Two-dimensional Be³⁺ in an anisotropic trap, odd in x and z: a lower bound from the local energy, built term by term

An electron moves in the xz plane at distance r from a charge 4 fixed at the origin, and at distance ρ from the z axis. A harmonic trap centred on the origin has frequency 4 along z and 1 across. E is the lowest level that is odd in x and z. In atomic units
  H = −∇²/2 + V, with V = −4/r + ρ²/2 + 8z².
A large variational calculation gives E ≈ 3.30677 (computed). The task is to prove a lower bound without a basis set.

The configurations are 0 ≤ ρ ≤ r, and V = −4/r + 8r² − 15ρ²/2. The lowest state is unique and has no nodes beyond those that its symmetry forces, so it is χ times a function of r and ρ², where χ = xz. As ∇²χ = 0, ∇²(χf) = χΔf, where Δf = ∇²f + 2∇χ·∇f/χ. Then, off the axis,
  |∇r|² = 1, |∇ρ|² = 1, ∇r·∇ρ = ρ/r, Δr = 5/r, Δρ = 2/ρ.

The local energy of φ = χ exp(−S) is
  W = Hφ/φ = V + ΔS/2 − |∇S|²/2.
For any state ψ of this form, integration by parts gives ⟨ψ|H − W|ψ⟩ = ∫|∇ψ − ψ∇φ/φ|²/2 ≥ 0, so E ≥ inf W (Barta's inequality). Here S must be finite inside the region. It may have cusps, but no kink across a line, which would add a delta function to W. W is concave in the coefficients of S, so optimizing them is a convex problem with one constraint for each configuration, and only a few constraints are active. Adding a multiple of f to S changes W at the rate Δf/2 − ∇S·∇f. It can raise the best bound by at most its coefficient times the sum of these rates, weighted by the active constraints' Lagrange multipliers. Limits are for ε → 0⁺. Where W diverges, the constraint is that its leading coefficient is not negative, and the rates are those of that coefficient. The rates use the printed coefficients. Multipliers and optimized values are only computed. The multipliers add up to 1, apart from those where W diverges, and negligible ones are left out. “Proved” means that W ≥ the bound, with its denominators cleared, was verified rigorously for all configurations by Bernstein subdivision. Proved bounds are rounded down, and the gaps and their percentages come from the bounds and E as printed.

Start with S = αr, for which
  W = (5α − 8)/(2r) − α²/2 + 8r² − 15ρ²/2.
With α = 2, E ≥ −0.6 is proved, which leaves a gap of 3.9 to the computed E.
At the optimum, the active constraint is:
  (1) r = 1.14, ρ = 1.14 (perpendicular to the axis): multiplier 1
Constraint (1) lies on r = ρ, where
  W = (5α − 8)/(2ρ) − α²/2 + ρ²/2.

Each new term comes from a scan of simple ones, with constants sized from the variational wave function. Every candidate in turn is added, with all the coefficients roughly optimized, and one is picked by how much of the gap it closes, with a penalty for a long Δf. The other candidates shown are sampled afterwards, favouring those that gain, but leaving out any that beat it or nearly tie. Pairs of the candidates shown are tried too, though some may be skipped. A pair is kept only if it looks clearly better than those tried that include the term picked and have no tiny coefficient. The search also tries dropping a term that it added earlier, or changing any constant in it. These tries are reported only when they are adopted.

Round 1. About 60 candidates are tried for a term βf, including these:
  f = (r² − ρ²)/(3 + r²), Δf = 6/(3 + r²) − 20r²/(3 + r²)² + 20ρ²/(3 + r²)² + 8r⁴/(3 + r²)³ − 8r²ρ²/(3 + r²)³.
  f = ρ⁴/r², Δf = 20ρ²/r² − 20ρ⁴/r⁴.
  f = r(r² − ρ²)/(0.3 + r), Δf = 15r/(0.3 + r) − 9ρ²/(r(0.3 + r)) − 11r²/(0.3 + r)² + 11ρ²/(0.3 + r)² + 2r³/(0.3 + r)³ − 2rρ²/(0.3 + r)³.
Two more from the sample are left out, because their weighted sums of rates are unreliable.
With all the coefficients optimized again:
  f | rate at (1) | best β | bound
  (r² − ρ²)/(3 + r²) | 0.70 | 3.6 | 1.8
  ρ⁴/r² | −4.6 | −0.49 | 1.6
  r(r² − ρ²)/(0.3 + r) | 2.4 | 1.4 | 2.9
Keep r(r² − ρ²)/(0.3 + r), so that S = αr + βr(r² − ρ²)/(0.3 + r).
With β = 1.45 and α = 2.1, E ≥ 2.84 is proved, which leaves a gap of 0.47.
At the optimum, the active constraints are:
  (1) r = 0.84, ρ = 0.84 (perpendicular to the axis): multiplier 0.54
  (2) r = 0.82, ρ = 0 (along the axis): multiplier 0.46
Constraint (2) lies on ρ = 0, where
  W = (5α − 8)/(2r) + 8r² + 15βr/(2(0.3 + r)) − 11βr²/(2(0.3 + r)²) + βr³/(0.3 + r)³ − (α + 3βr²/(0.3 + r) − βr³/(0.3 + r)²)²/2.

Round 2. About 60 candidates are tried for a term γf, including these:
  f = ρ²/r, Δf = 6/r − 7ρ²/r³.
  f = r(r² − ρ²)/(3 + r), Δf = 15r/(3 + r) − 9ρ²/(r(3 + r)) − 11r²/(3 + r)² + 11ρ²/(3 + r)² + 2r³/(3 + r)³ − 2rρ²/(3 + r)³.
  f = r²/(1 + r²), Δf = 4(3 + r²)/(1 + r²)³.
  f = ρ⁶/r⁵, Δf = 42ρ⁴/r⁵ − 55ρ⁶/r⁷.
  f = rρ²/(0.3 + r), Δf = 6r/(0.3 + r) + 9ρ²/(r(0.3 + r)) − 11ρ²/(0.3 + r)² + 2rρ²/(0.3 + r)³.
  f = r/(2 + ρ²), Δf = 5/(r(2 + ρ²)) − 6r/(2 + ρ²)² − 4ρ²/(r(2 + ρ²)²) + 8rρ²/(2 + ρ²)³.
  f = rρ²/(3 + r²), Δf = 6r/(3 + r²) + 9ρ²/(r(3 + r²)) − 24rρ²/(3 + r²)² + 8r³ρ²/(3 + r²)³.
With all the coefficients optimized again:
  f | rates at (1), (2) | weighted sum | best γ | bound
  ρ²/r | −2.7, 3.7 | 0.24 | no gain (meaning under about 1% of what is left to gain)
  r(r² − ρ²)/(3 + r) | 0.66, −0.63 | 0.067 | 0.42 | 2.86
  r²/(1 + r²) | 0.28, −0.82 | −0.23 | −1.1 | 3.06
  ρ⁶/r⁵ | −9.8, 0 | −5.3 | −0.013 | 2.90
  rρ²/(0.3 + r) | −0.0014, 2.2 | 1.0 | 0.32 | 3.13
  r/(2 + ρ²) | 0.27, −1.1 | −0.36 | −1.1 | 3.18
  rρ²/(3 + r²) | 0.17, 0.67 | 0.4 | 0.75 | 3.10
Keep r/(2 + ρ²), so that S = αr + βr(r² − ρ²)/(0.3 + r) + γr/(2 + ρ²).
With γ = −1.1, β = 1.63 and α = 2.4, E ≥ 3.181 is proved, which leaves a gap of 0.13.
At the optimum, the active constraints are:
  (1) r = 1.03, ρ = 0.82 (at 53° to the axis): multiplier 0.81
  (2) r = 0.44, ρ = 0.44 (perpendicular to the axis): multiplier 0.19

Round 3. About 60 candidates are tried for a term δf, including these:
  f = (r² − ρ²)/(0.3 + r), Δf = 6/(0.3 + r) − 9r/(0.3 + r)² + 9ρ²/(r(0.3 + r)²) + 2r²/(0.3 + r)³ − 2ρ²/(0.3 + r)³.
  f = r², Δf = 12.
  f = rρ²/(3 + r), Δf = 6r/(3 + r) + 9ρ²/(r(3 + r)) − 11ρ²/(3 + r)² + 2rρ²/(3 + r)³.
  f = ρ², Δf = 6.
  f = ρ⁴/(3 + r)², Δf = 20ρ²/(3 + r)² − 26ρ⁴/(r(3 + r)³) + 6ρ⁴/(3 + r)⁴.
  f = ln(2 + ρ²), Δf = 6/(2 + ρ²) − 4ρ²/(2 + ρ²)².
  f = ln(1 + r²), Δf = 12/(1 + r²) − 4r²/(1 + r²)².
With all the coefficients optimized again:
  f | rates at (1), (2) | weighted sum | best δ | bound
  (r² − ρ²)/(0.3 + r) | −0.49, 4.1 | 0.38 | 0.088 | 3.207
  r² | −0.71, 4.3 | 0.24 | 0.16 | 3.206
  rρ²/(3 + r) | 0.066, 0.55 | 0.16 | 0.36 | 3.232
  ρ² | −0.163, 1.25 | 0.11 | 0.054 | 3.187
  ρ⁴/(3 + r)² | 0.12, 0.084 | 0.11 | 0.39 | 3.216
  ln(2 + ρ²) | −0.25, 0.49 | −0.11 | −0.27 | 3.214
  ln(1 + r²) | −0.84, 3.3 | −0.053 | −0.21 | 3.192
Keep rρ²/(3 + r), so that S = αr + βr(r² − ρ²)/(0.3 + r) + γr/(2 + ρ²) + δrρ²/(3 + r).
With δ = 0.36, γ = −0.7, β = 1.653 and α = 2.192, E ≥ 3.23 is proved, which leaves a gap of 0.077.
At the optimum, the active constraints are:
  (1) r = 0.99, ρ = 0.66 (at 42° to the axis): multiplier 0.57
  (2) r = 1.37, ρ = 1.37 (perpendicular to the axis): multiplier 0.22
  (3) r = 0.42, ρ = 0.42 (perpendicular to the axis): multiplier 0.21

Round 4. About 60 candidates are tried for a term ηf, including these:
  f = ln(3 + r²), Δf = 12/(3 + r²) − 4r²/(3 + r²)².
  f = ρ².
  f = r²/(3 + r), Δf = 12/(3 + r) − 9r/(3 + r)² + 2r²/(3 + r)³.
  f = rρ²/(1 + r²), Δf = 6r/(1 + r²) + 9ρ²/(r(1 + r²)) − 24rρ²/(1 + r²)² + 8r³ρ²/(1 + r²)³.
  f = ln(0.1 + r² − ρ²), Δf = 6/(0.1 + r² − ρ²) − 4r²/(0.1 + r² − ρ²)² + 4ρ²/(0.1 + r² − ρ²)².
  f = ρ²/(r(0.3 + r)), Δf = 6/(r(0.3 + r)) − 7ρ²/(r³(0.3 + r)) − 7ρ²/(r²(0.3 + r)²) + 2ρ²/(r(0.3 + r)³).
  f = rρ²/(3 + r²).
With all the coefficients optimized again:
  f | rates at (1), (2), (3) | weighted sum | best η | bound
  ln(3 + r²) | −0.44, −0.39, 1.3 | −0.064 | −0.56 | 3.251
  ρ² | 0.80, −4.1, 1.3 | −0.17 | −0.084 | 3.242
  r²/(3 + r) | −0.357, −0.303, 1.14 | −0.031 | −0.69 | 3.248
  rρ²/(1 + r²) | 0.288, −2.22, 1.27 | −0.058 | −0.080 | 3.234
  ln(0.1 + r² − ρ²) | −5.8, 30, 30 | 9.6 | 0.0067 | 3.249
  ρ²/(r(0.3 + r)) | 0.91, −1.5, −8.4 | −1.6 | −0.020 | 3.257
  rρ²/(3 + r²) | 0.192, −1.26, 0.588 | −0.044 | −0.19 | 3.237
Keep ρ²/(r(0.3 + r)), so that S = αr + βr(r² − ρ²)/(0.3 + r) + γr/(2 + ρ²) + δrρ²/(3 + r) + ηρ²/(r(0.3 + r)).
With η = −0.02, δ = 0.33, γ = −0.84, β = 1.654 and α = 2.216, E ≥ 3.255 is proved, which leaves a gap of 0.052.
At the optimum, the active constraints are:
  (1) r = 1.148, ρ = 0.962 (at 57° to the axis): multiplier 0.48
  (2) r = 0.67, ρ = 0.01 (at 1° to the axis): multiplier 0.3
  (3) r = 0.38, ρ = 0.38 (perpendicular to the axis): multiplier 0.12
  (4) r = 1.36, ρ = 1.36 (perpendicular to the axis): multiplier 0.1

Round 5. About 55 candidates are tried for a term ζf, including these:
  f = ρ²/(0.3 + r), Δf = 6/(0.3 + r) − 9ρ²/(r(0.3 + r)²) + 2ρ²/(0.3 + r)³.
  f = (r² − ρ²)/(3 + r), Δf = 6/(3 + r) − 9r/(3 + r)² + 9ρ²/(r(3 + r)²) + 2r²/(3 + r)³ − 2ρ²/(3 + r)³.
  f = (r² − ρ²)/(1 + r), Δf = 6/(1 + r) − 9r/(1 + r)² + 9ρ²/(r(1 + r)²) + 2r²/(1 + r)³ − 2ρ²/(1 + r)³.
  f = (r² − ρ²)/(3 + r²).
  f = ln(0.5 + ρ²), Δf = 6/(0.5 + ρ²) − 4ρ²/(0.5 + ρ²)².
  f = rρ²/(0.3 + r²), Δf = 6r/(0.3 + r²) + 9ρ²/(r(0.3 + r²)) − 24rρ²/(0.3 + r²)² + 8r³ρ²/(0.3 + r²)³.
  f = r²/(3 + r²), Δf = 12(9 + r²)/(3 + r²)³.
With all the coefficients optimized again:
  f | rates at (1), (2), (3), (4) | weighted sum | best ζ | bound
  ρ²/(0.3 + r) | −0.72, 3.1, −0.36, −2.5 | 0.29 | 0.043 | 3.266
  (r² − ρ²)/(3 + r) | −0.13, −0.58, 0.89, 0.69 | −0.061 | −0.57 | 3.278
  (r² − ρ²)/(1 + r) | −0.24, −1.5, 2.2, 1.3 | −0.17 | −0.17 | 3.276
  (r² − ρ²)/(3 + r²) | −0.14, −0.69, 0.95, 0.62 | −0.098 | −0.43 | 3.284
  ln(0.5 + ρ²) | −1.7, 6.0, 1.7, −2.4 | 0.95 | 0.015 | 3.267
  rρ²/(0.3 + r²) | −0.89, 2.7, 2.0, −2.8 | 0.34 | 0.050 | 3.269
  r²/(3 + r²) | −0.45, 0.18, 1.3, −0.32 | −0.038 | −0.31 | 3.262
Keep (r² − ρ²)/(3 + r²), so that S = αr + βr(r² − ρ²)/(0.3 + r) + γr/(2 + ρ²) + δrρ²/(3 + r) + ηρ²/(r(0.3 + r)) + ζ(r² − ρ²)/(3 + r²).
With ζ = −0.43, η = −0.042, δ = 0.42, γ = −0.58, β = 1.757 and α = 2.127, E ≥ 3.283 is proved, which leaves a gap of 0.024.

In all, S = 2.127r + 1.757r(r² − ρ²)/(0.3 + r) − 0.58r/(2 + ρ²) + 0.42rρ²/(3 + r) − 0.042ρ²/(r(0.3 + r)) − 0.43(r² − ρ²)/(3 + r²)
gives E ≥ 3.283. The gap is 0.61% of the first one. Optimized, all the terms give 3.284, and leaving out one that was added earlier would give:
  without r(r² − ρ²)/(0.3 + r): 2.28
  without r/(2 + ρ²): 3.162
  without rρ²/(3 + r): 3.228
  without ρ²/(r(0.3 + r)): 3.232